H at 4 bohr from a hard wall, m = 1: a lower bound from the local energy, built term by term

An electron is kept in z > 0 by a hard wall, and is at distance b from a nucleus B of charge 1, fixed on the z axis at z = 4. Its distance from B's mirror image A is a. E is the lowest level with angular momentum 1 about the z axis. In atomic units
  H = −∇²/2 + V, with V = −1/b.
A large variational calculation gives E ≈ −0.112404 (computed), and the continuum for this symmetry starts at 0. The task is to prove a lower bound without a basis set.

Use the prolate spheroidal coordinates λ = (a + b)/8 and μ = (a − b)/8, and let p = λ² − μ², so that λ ≥ 1, 0 ≤ μ ≤ 1 and V = −λ/(4p) − μ/(4p). The lowest state is unique and has no nodes beyond those that its symmetry forces, so it is χ times a function of λ and μ, where χ = x + iy. As ∇²χ = 0, ∇²(χf) = χΔf, where Δf = ∇²f + 2∇χ·∇f/χ. Then
  |∇λ|² = (λ² − 1)/(16p), |∇μ|² = (1 − μ²)/(16p), ∇λ·∇μ = 0, Δλ = λ/(4p), Δμ = −μ/(4p).

The local energy of φ = χ exp(−S) is
  W = Hφ/φ = V + ΔS/2 − |∇S|²/2.
For any state ψ of this form, integration by parts gives ⟨ψ|H − W|ψ⟩ = ∫|∇ψ − ψ∇φ/φ|²/2 ≥ 0, so E ≥ inf W (Barta's inequality). Here S must be finite inside the region. It may have cusps, but no kink across a surface, which would add a delta function to W. W is concave in the coefficients of S, so optimizing them is a convex problem with one constraint for each configuration, and only a few constraints are active. Adding a multiple of f to S changes W at the rate Δf/2 − ∇S·∇f. It can raise the best bound by at most its coefficient times the sum of these rates, weighted by the active constraints' Lagrange multipliers. Limits are for ε → 0⁺. Where W diverges, the constraint is that its leading coefficient is not negative, and the rates are those of that coefficient. The rates use the printed coefficients. Multipliers and optimized values are only computed. The multipliers add up to 1, apart from those where W diverges, and negligible ones are left out. “Proved” means that W ≥ the bound, with its denominators cleared, was verified rigorously for all configurations by Bernstein subdivision. Proved bounds are rounded down, and the gaps and their percentages come from the bounds and E as printed.

Start with S = αλ + βμ + γ ln(λμ), for which
  W = −γ(λ² − 1)/(32λ²p) − γ(1 − μ²)/(32μ²p) + (α − 2)λ/(8p) − (β + 2)μ/(8p) − (γ/λ + α)²(λ² − 1)/(32p) − (1 − μ²)(γ/μ + β)²/(32p).
With γ = 0, β = −2 and α = 2, E ≥ −0.125 is proved, which leaves a gap of 0.013 to the computed E.
W is then constant, so every configuration is active.

Each new term comes from a scan of simple ones, with constants sized from the variational wave function. Every candidate in turn is added, with all the coefficients roughly optimized, and one is picked by how much of the gap it closes, with a penalty for a long Δf. The other candidates shown are sampled afterwards, favouring those that gain, but leaving out any that beat it or nearly tie. Pairs of the candidates shown are tried too, though some may be skipped. A pair is kept only if it looks clearly better than those tried that include the term picked and have no tiny coefficient. The search also tries dropping a term that it added earlier, or changing any constant in it. These tries are reported only when they are adopted.

Round 1. About 50 candidates are tried for a term δf, including these:
  f = μ²/(0.5 + μ²), Δf = (1 − 11μ² − 2μ⁴)/(4(1 + 2μ²)³(λ² − μ²)).
  f = ln(λ), Δf = (1/λ² + 3)/(16p).
  f = 1/(1.5 + μ), Δf = (4μ/(1.5 + μ)² + 2(1 − μ²)/(1.5 + μ)³)/(16p).
  f = μ²/(2 + μ²), Δf = (2 − 13μ² − μ⁴)/(4(2 + μ²)³(λ² − μ²)).
With all the coefficients optimized again:
  f | best δ | bound
  μ²/(0.5 + μ²) | no gain (meaning under about 1% of what is left to gain)
  ln(λ) | 0.46 | −0.1183
  1/(1.5 + μ) | no gain
  μ²/(2 + μ²) | 0.36 | −0.1249
Keep ln(λ), so that S = αλ + βμ + γ ln(λμ) + δ ln(λ).
With δ = 0.46, γ = −0.48, β = −1.61 and α = 1.94, E ≥ −0.1186 is proved, which leaves a gap of 0.0062.
At the optimum, the active constraints are:
  (1) λ = 1.81, μ = 0.35 (5.8 from B): multiplier 0.76
  (2) λ = 1.82, μ = 1 (on the axis, 3.3 from B): multiplier 0.24
  (3) λ = 1 + ε, μ = 1 (at B): εW → α/16 − β/16 + δ/16 − 1/4, multiplier 0.27
Constraint (2) lies on μ = 1, where
  W = −(γ + δ)/(32λ²) − (β − δ + 2)/(8(λ² − 1)) + (α − 2)λ/(8(λ² − 1)) − (γ/λ + δ/λ + α)²/32.

Round 2. About 40 candidates are tried for a term ηf, including these:
  f = 1/(6 + μ), Δf = (4μ/(6 + μ)² + 2(1 − μ²)/(6 + μ)³)/(16p).
  f = 1/(2 − μ), Δf = (2(1 − μ²)/(2 − μ)³ − 4μ/(2 − μ)²)/(16p).
  f = 1/(1.5 + μ).
  f = ln(3 − μ²), Δf = (2(5μ² − 1)/(3 − μ²) + 4(μ⁴ − μ²)/(3 − μ²)²)/(16p).
With all the coefficients optimized again:
  f | rates at (1), (2), (3) | weighted sum | best η | bound
  1/(6 + μ) | −0.000874, 0.00110, 0.00128 | −0.000055 | −100 | −0.1132
  1/(2 − μ) | 0.018, −0.054, −0.063 | −0.016 | −0.53 | −0.1146
  1/(1.5 + μ) | −0.0083, 0.0086, 0.01 | −0.0015 | −4.2 | −0.1125
  ln(3 − μ²) | −0.016, 0.054, 0.063 | 0.018 | 0.49 | −0.1143
Keep 1/(1.5 + μ), so that S = αλ + βμ + γ ln(λμ) + δ ln(λ) + η/(1.5 + μ).
With η = −4.19, δ = 0.957, γ = −1, β = −1.8362 and α = 1.8787, E ≥ −0.112513 is proved, which leaves a gap of 0.00011.
At the optimum, the active constraints are:
  (1) λ = 1.85, μ = 0.78 (4.3 from B): multiplier 0.78
  (2) λ = 1.83, μ = 0.33 (6.0 from B): multiplier 0.15
  (3) λ = 1, μ = 0.33 (between A and B, 2.7 from B): multiplier 0.04
  (4) λ = 1, μ = 0.78 (between A and B, 0.88 from B): multiplier 0.03
  (5) λ = 1, μ = ε (at the wall, between A and B, 4.0 from B): ε²W → −γ²/32 − γ/32, multiplier 0.16
Constraint (3) lies on λ = 1, where
  W = −γ/(32μ²) + (α + δ − 2)/(8(1 − μ²)) − (β + 2)μ/(8(1 − μ²)) + ημ/(8(1 − μ²)(1.5 + μ)²) + η/(16(1.5 + μ)³) − (γ/μ + β − η/(1.5 + μ)²)²/32.

Round 3. About 35 candidates are tried for a term ζf, including these:
  f = λμ, Δf = 0.
  f = ln(1 + λ²), Δf = (2(5λ² − 1)/(1 + λ²) + 4(λ² − λ⁴)/(1 + λ²)²)/(16p).
  f = ln(3 + λ²), Δf = (2(5λ² − 1)/(3 + λ²) + 4(λ² − λ⁴)/(3 + λ²)²)/(16p).
  f = μ⁶, Δf = 3(5μ⁴ − 9μ⁶)/(8p).
With all the coefficients optimized again:
  f | rates at (1), (2), (3), (4), (5) | weighted sum | best ζ | bound
  λμ | −0.041, 0.086, 0.23, 0.14, 0 | −0.0057 | no gain
  ln(1 + λ²) | −0.021, −0.017, 0.14, 0.32, 0 | −0.0037 | −0.022 | −0.112435
  ln(3 + λ²) | −0.0107, −0.00815, 0.0701, 0.160, 0 | −0.0020 | −0.027 | −0.112467
  μ⁶ | 0.023, 0.0042, 0.015, 0.17, 0 | 0.024 | 0.00035 | −0.112504
Keep ln(1 + λ²), so that S = αλ + βμ + γ ln(λμ) + δ ln(λ) + η/(1.5 + μ) + ζ ln(1 + λ²).
With ζ = −0.022, η = −4.19, δ = 0.9654, γ = −1, β = −1.83605 and α = 1.8926, E ≥ −0.112436 is proved, which leaves a gap of 0.000032.
At the optimum, the active constraints are:
  (1) λ = 2.46, μ = 0.78 (6.7 from B): multiplier 0.4098
  (2) λ = 1.49, μ = 0.78 (2.8 from B): multiplier 0.38
  (3) λ = 1.47, μ = 0.33 (4.6 from B): multiplier 0.19
  (4) λ = 1, μ = 0.78 (between A and B, 0.88 from B): multiplier 0.02
  (5) λ = 1, μ = 0.3 (between A and B, 2.8 from B): multiplier 0.0002
  (6) λ = 1, μ = ε (at the wall, between A and B, 4.0 from B): ε²W → −γ²/32 − γ/32, multiplier 0.16

Round 4. About 30 candidates are tried for a term κf, including these:
  f = μ²/(0.2 + μ²), Δf = 5(1 − 20μ² − 5μ⁴)/(8(1 + 5μ²)³(λ² − μ²)).
  f = ln(10 + λ² − μ²), Δf = (4(λ² − μ² − λ⁴ + μ⁴)/(10 + λ² − μ²)² − 2(2 − 5λ² − 5μ²)/(10 + λ² − μ²))/(16p).
  f = ln(0.5 + λ − μ), Δf = (4(λ + μ)/(0.5 + λ − μ) + (μ² − λ²)/(0.5 + λ − μ)²)/(16p).
  f = μ³, Δf = 3(μ − 3μ³)/(8p).
With all the coefficients optimized again:
  f | rates at (1), (2), (3), (4), (5), (6) | weighted sum | best κ | bound
  μ²/(0.2 + μ²) | −0.0064, −0.021, 0.085, −0.088, 0.25, 0 | 0.0038 | 0.0075 | −0.112418
  ln(10 + λ² − μ²) | −0.0152, 0.0117, 0.00122, 0.0704, 0.00830, 0 | −0.00014 | no gain
  ln(0.5 + λ − μ) | −0.0268, 0.0228, −0.0444, 0.528, −0.0748, 0 | −0.00021 | no gain
  μ³ | −0.0032, −0.011, 0.052, −0.044, 0.11, 0 | 0.0035 | 0.00096 | −0.112433
Keep μ²/(0.2 + μ²), so that S = αλ + βμ + γ ln(λμ) + δ ln(λ) + η/(1.5 + μ) + ζ ln(1 + λ²) + κμ²/(0.2 + μ²).
With κ = 0.008, ζ = −0.0222, η = −4.107, δ = 0.9654, γ = −1, β = −1.82382 and α = 1.89258, E ≥ −0.1124189 is proved, which leaves a gap of 0.000015.

In all, S = 1.89258λ − 1.82382μ − ln(λμ) + 0.9654 ln(λ) − 4.107/(1.5 + μ) − 0.0222 ln(1 + λ²) + 0.008μ²/(0.2 + μ²)
gives E ≥ −0.1124189. The gap is 0.12% of the first one, and 0.013% of the binding energy. Optimized, all the terms give −0.1124184, and leaving out one that was added earlier would give:
  without ln(λ): −0.1203
  without 1/(1.5 + μ): −0.1145
  without ln(1 + λ²): −0.112495